The mixture A₄B₃C in a one-dimensional trap, with Gaussian forces

Four bosons A of mass 6, three bosons B of mass 1 and one particle C of mass 1 move in ℝ, each with p²/2m + ½mx² (ħ = ω = 1). A pair at distance r has V = −0.2 exp(−r²) for AA, V = 0.8 exp(−r²) for AB, V = −0.2 exp(−r²) for AC, V = 0.2 exp(−r²) for BB and V = 0.4 exp(−r²) for BC. E is the ground-state energy.

Bounds, including those on the pairs' levels, are rounded outwards (lower ones down, upper ones up). The gap and its percentage come from the printed numbers.

The total mass is 24 + 3 + 1 = 28. Post's identity makes H − 1/2 a sum of pair terms ½wp² + ½kr² + V, with k = mm′/28 and w = (m + m′)²/(28mm′). Bazley's projection certifies their levels.
pair | number | k | w | √(wk) | first order | level ≥
AA | 6 | 9/7 | 1/7 | 0.4286 | 0.2143 − 0.1732 | 0.0400
AB | 12 | 3/14 | 7/24 | 0.2500 | 0.1250 + 0.5435 | 0.5232
AC | 4 | 3/14 | 7/24 | 0.2500 | 0.1250 − 0.1359 | −0.0163
BB | 3 | 1/28 | 1/7 | 0.07143 | 0.0357 + 0.1155 | 0.1196
BC | 3 | 1/28 | 1/7 | 0.07143 | 0.0357 + 0.2309 | 0.1517
So E ≥ 0.5 + 6 × 0.0400 + 12 × 0.5232 − 4 × 0.0163 + 3 × 0.1196 + 3 × 0.1517 = 7.7671.

The internal kinetic energy of A₄ and B₃ can be reshared, since any normalized mix of pᵢ − P/N, pⱼ − P′/N′ and two species' relative momentum is conjugate to r, with P and P′ their total momenta. A share s from N bosons of total mass M gives like pairs w = 4s/M, and n unlike pairs √w = Σ√(s(N − 1)²/Mn) + √((M + M′)²/28MM′n). A gives 0.858 (was 6/7) to AA, 0.092 (was 3/28) to AB and 0.05 (was 1/28) to AC; B gives 0.821 (was 6/7) to AB, 0.097 (was 3/28) to BB and 0.082 (was 1/28) to BC (0.59 s to optimize).
pair | w, rounded down | √(wk) | first order | level ≥
AA | 0.858 × 1/6 ≥ 0.14300 | 0.4288 | 0.2144 − 0.1732 | 0.0401
AB | [√(0.092 × 1/32) + √(0.821 × 1/9) + √(27/896)]² ≥ 0.28009 | 0.2450 | 0.1225 + 0.5465 | 0.5207
AC | [√(0.05 × 3/32) + √(625/2688)]² ≥ 0.30323 | 0.2549 | 0.1275 − 0.1352 | −0.0131
BB | 0.097 × 4/3 ≥ 0.12933 | 0.06796 | 0.0340 + 0.1174 | 0.1179
BC | [√(0.082 × 4/9) + √(4/63)]² ≥ 0.19614 | 0.083696 | 0.0418 + 0.2188 | 0.1619
Now E ≥ 0.5 + 6 × 0.0401 + 12 × 0.5207 − 4 × 0.0131 + 3 × 0.1179 + 3 × 0.1619 = 7.7760.

From above take exp(−½Σar²), with a = 1.5 for AA, 0.072 for AB, 0.29 for AC, 0.026 for BB and −0.014 for BC. A pair has ⟨r²⟩ = (1/2)R and ⟨exp(−r²)⟩ = (1 + R)^(−1/2), where R is its resistance in a network of conductances a. Modes within A have stiffness 4 × 1.5 + 3 × 0.072 + 1 × 0.29 = 6.506 and within B have stiffness 4 × 0.072 + 3 × 0.026 − 1 × 0.014 = 0.352. Energies are rounded up.
pair | R | (1/4)a(1/m + 1/m′) | (1/4)kR | ⟨V⟩ | all such pairs
AA | 2/6.506 ≈ 0.3074 | 0.1250 | 0.0989 | −0.1749 | 0.2940
AB | (3/4)/6.506 + (2/3)/0.352 + 1/0.8204 ≈ 3.228 | 0.0210 | 0.1730 | 0.3891 | 6.9972
AC | (3/4)/6.506 + 1/1.116 ≈ 1.011 | 0.0846 | 0.0542 | −0.1410 | −0.0088
BB | 2/0.352 ≈ 5.682 | 0.0130 | 0.0508 | 0.0774 | 0.4236
BC | (2/3)/0.352 + 1/0.45318 ≈ 4.101 | −0.0070 | 0.0367 | 0.1772 | 0.6207
With the centre of mass, E ≤ 8.8267.

So 7.7760 ≤ E ≤ 8.8267. The gap 1.0507 is 15% of the trial state's Σ|⟨V⟩| = 7.05, and resharing gained little. Gaussians of the unrounded widths overshoot the reshared levels by totals of 0.0011 for AA, 0.7571 for AB, 0.0050 for AC, 0.0480 for BB and 0.1919 for BC, leaving 0.0476 for the trial state's extra kinetic energy and rounding. Repulsion wins, as E is above the free 4.

Changing only AB gives:
V for AB | A's share to AB | Post | reshared | upper
−0.8 exp(−r²) | 0.309 | −4.297 | −4.207 | −3.571
0.4 exp(−r²) | 0.036 | 5.877 | 5.919 | 6.327
1.6 exp(−r²) | 0.244 | 9.455 | 9.503 | 13.043